Temple's inequality for the spin-1/2 XXZ model on a graph of seven sites and twelve bonds

The bonds ⟨ij⟩ are 1–2, 1–3, 1–4, 2–3, 2–5, 2–6, 3–6, 3–7, 4–5, 4–6, 4–7, 5–7. H = Σ J [Δ SᵢᶻSⱼᶻ − SᵢˣSⱼˣ − SᵢʸSⱼʸ], in the sector whose total Sᶻ is N below its maximum. Enclose the lowest eigenvalue E₀ for
  (a) N = 2; J = 4; Δ = 1
  (b) N = 2; J = 4; Δ = −2

Bounds on energies and overlaps are rounded outwards (lower ones down, upper ones up). Percentages come from the rounded numbers as printed.

(a) No off-diagonal element is positive, so by Perron–Frobenius some ground state is nonnegative and has every symmetry. Up to the site permutations (1 6) and (2 3)(5 7), the amplitudes (with their weights) are ψ₁ on ↓↓↑↑↑↑↑ (4), ψ₂ on ↓↑↑↓↑↑↑ (2), ψ₃ on ↓↑↑↑↓↑↑ (4), ψ₄ on ↓↑↑↑↑↓↑ (1), ψ₅ on ↑↓↓↑↑↑↑ (1), ψ₆ on ↑↓↑↓↑↑↑ (2), ψ₇ on ↑↓↑↑↓↑↑ (2), ψ₈ on ↑↓↑↑↑↑↓ (2), ψ₉ on ↑↑↑↓↓↑↑ (2), ψ₁₀ on ↑↑↑↑↓↑↓ (1). The weight w counts the configurations that share an amplitude. H is symmetric for the squared norm Σ wψ², and ⟨H⟩ = Σ wψ(Hψ)/Σ wψ². On the amplitudes, H acts as
  (Hψ)₁ = −2ψ₃ − 2ψ₄ − 2ψ₅ − 2ψ₆
  (Hψ)₂ = 2ψ₂ − 4ψ₃ − 2ψ₄ − 4ψ₆
  (Hψ)₃ = −2ψ₁ − 2ψ₂ − 2ψ₃ − 2ψ₇ − 2ψ₈ − 2ψ₉
  (Hψ)₄ = −8ψ₁ − 4ψ₂
  (Hψ)₅ = −8ψ₁ − 4ψ₈
  (Hψ)₆ = −4ψ₁ − 4ψ₂ − 6ψ₆ − 2ψ₇ − 2ψ₈ − 2ψ₉
  (Hψ)₇ = −4ψ₃ − 2ψ₆ + 2ψ₇ − 4ψ₈
  (Hψ)₈ = −4ψ₃ − 2ψ₅ − 2ψ₆ − 4ψ₇ − 2ψ₈ − 2ψ₁₀
  (Hψ)₉ = −4ψ₃ − 2ψ₆ − 2ψ₁₀
  (Hψ)₁₀ = −4ψ₈ − 4ψ₉ + 4ψ₁₀

Delete row and column 6. What is left maps (3, 2, 4, 4, 5, 3, 5, 2, 2) to (−26, −20, −38, −32, −44, −30, −52, −20, −20), so none of its levels is below the smallest entry-by-entry ratio of the second vector to the first (Barta). By interlacing, the second level of these equations is at least β = −52/5. Then ⟨(H − E₀)(H − β)⟩ ≥ 0 gives E₀ ≥ ⟨H⟩ − σ²/(β − ⟨H⟩), for a state of variance σ² with ⟨H⟩ < β (Temple), while E₀ ≤ ⟨H⟩.

ψ = (1, 1, 1, 1, 1, 3, 1, 2, 1, 1) has Hψ = (−12, −16, −14, −12, −16, −34, −16, −22, −12, −8), and
  ⟨ψ|ψ⟩ = 4 + 2 + 4 + 1 + 1 + 18 + 2 + 8 + 2 + 1 = 43
  ⟨ψ|Hψ⟩ = −48 − 32 − 56 − 12 − 16 − 204 − 32 − 88 − 24 − 8 = −520
  ⟨Hψ|Hψ⟩ = 576 + 512 + 784 + 144 + 256 + 2312 + 512 + 968 + 288 + 64 = 6416
So ⟨H⟩ = −520/43 ≤ −12.0930 and σ² = 6416/43 − (520/43)² ≈ 2.9681. In terms of the three sums, Temple's bound is (β⟨ψ|Hψ⟩ − ⟨Hψ|Hψ⟩)/(β⟨ψ|ψ⟩ − ⟨ψ|Hψ⟩), so E₀ ≥ [−(52/5)·(−520) − 6416]/[−(52/5)·43 + 520] = −180/13 ≥ −13.8462.

ψ = (5, 6, 6, 5, 6, 13, 6, 9, 5, 3) has Hψ = (−60, −74, −74, −64, −76, −162, −74, −110, −56, −44), and
  ⟨ψ|ψ⟩ = 100 + 72 + 144 + 25 + 36 + 338 + 72 + 162 + 50 + 9 = 1008
  ⟨ψ|Hψ⟩ = −1200 − 888 − 1776 − 320 − 456 − 4212 − 888 − 1980 − 560 − 132 = −12412
  ⟨Hψ|Hψ⟩ = 14400 + 10952 + 21904 + 4096 + 5776 + 52488 + 10952 + 24200 + 6272 + 1936 = 152976
So ⟨H⟩ = −12412/1008 = −3103/252 ≤ −12.3134 and σ² = 152976/1008 − (12412/1008)² ≈ 0.1398. Then E₀ ≥ [−(52/5)·(−12412) − 152976]/[−(52/5)·1008 + 12412] ≥ −12.3866. This state's squared overlap with the ground state is at least (β − ⟨H⟩)/(β − E₀) (Eckart), and so by the lower bound at least 0.963.

Hence −12.3866 ≤ E₀ ≤ −12.3134, a gap of 0.88% of the trial energy's depth below the best unsymmetrized configuration (at −4). Numerically (uncertified) E₀ ≈ −12.3219, so the lower bound has 88% of the slack.

(b) Now
  (Hψ)₁ = −6ψ₁ − 2ψ₃ − 2ψ₄ − 2ψ₅ − 2ψ₆
  (Hψ)₂ = −4ψ₂ − 4ψ₃ − 2ψ₄ − 4ψ₆
  (Hψ)₃ = −2ψ₁ − 2ψ₂ − 2ψ₃ − 2ψ₇ − 2ψ₈ − 2ψ₉
  (Hψ)₄ = −8ψ₁ − 4ψ₂
  (Hψ)₅ = −8ψ₁ − 4ψ₈
  (Hψ)₆ = −4ψ₁ − 4ψ₂ + 6ψ₆ − 2ψ₇ − 2ψ₈ − 2ψ₉
  (Hψ)₇ = −4ψ₃ − 2ψ₆ − 4ψ₇ − 4ψ₈
  (Hψ)₈ = −4ψ₃ − 2ψ₅ − 2ψ₆ − 4ψ₇ + 4ψ₈ − 2ψ₁₀
  (Hψ)₉ = −4ψ₃ − 2ψ₆ − 6ψ₉ − 2ψ₁₀
  (Hψ)₁₀ = −4ψ₈ − 4ψ₉ − 8ψ₁₀

Delete row and column 3. What is left maps (1, 1, 1, 1, 1, 1, 1, 1, 2) to (−12, −10, −12, −12, −8, −10, −8, −12, −24), so β = −12.

ψ = (2, 2, 2, 2, 2, 2, 2, 2, 3, 4) has Hψ = (−28, −28, −26, −24, −24, −18, −28, −24, −38, −52), and
  ⟨ψ|ψ⟩ = 16 + 8 + 16 + 4 + 4 + 8 + 8 + 8 + 18 + 16 = 106
  ⟨ψ|Hψ⟩ = −224 − 112 − 208 − 48 − 48 − 72 − 112 − 96 − 228 − 208 = −1356
  ⟨Hψ|Hψ⟩ = 3136 + 1568 + 2704 + 576 + 576 + 648 + 1568 + 1152 + 2888 + 2704 = 17520
So ⟨H⟩ = −1356/106 = −678/53 ≤ −12.7924 and σ² = 17520/106 − (1356/106)² ≈ 1.6362. Then E₀ ≥ [−12·(−1356) − 17520]/[−12·106 + 1356] = −104/7 ≥ −14.8572.

ψ = (9, 8, 8, 8, 8, 6, 8, 7, 11, 15) has Hψ = (−114, −104, −102, −104, −100, −84, −104, −94, −140, −192), and
  ⟨ψ|ψ⟩ = 324 + 128 + 256 + 64 + 64 + 72 + 128 + 98 + 242 + 225 = 1601
  ⟨ψ|Hψ⟩ = −4104 − 1664 − 3264 − 832 − 800 − 1008 − 1664 − 1316 − 3080 − 2880 = −20612
  ⟨Hψ|Hψ⟩ = 51984 + 21632 + 41616 + 10816 + 10000 + 14112 + 21632 + 17672 + 39200 + 36864 = 265528
So ⟨H⟩ = −20612/1601 ≤ −12.8744 and σ² = 265528/1601 − (20612/1601)² ≈ 0.0998. Then E₀ ≥ [−12·(−20612) − 265528]/[−12·1601 + 20612] = −2273/175 ≥ −12.9886. This state's squared overlap with the ground state is at least 0.884.

Hence −12.9886 ≤ E₀ ≤ −12.8744, a gap of 2.3% of the trial energy's depth below the best unsymmetrized configuration (at −8). Numerically E₀ ≈ −12.8824, so the lower bound has 93% of the slack.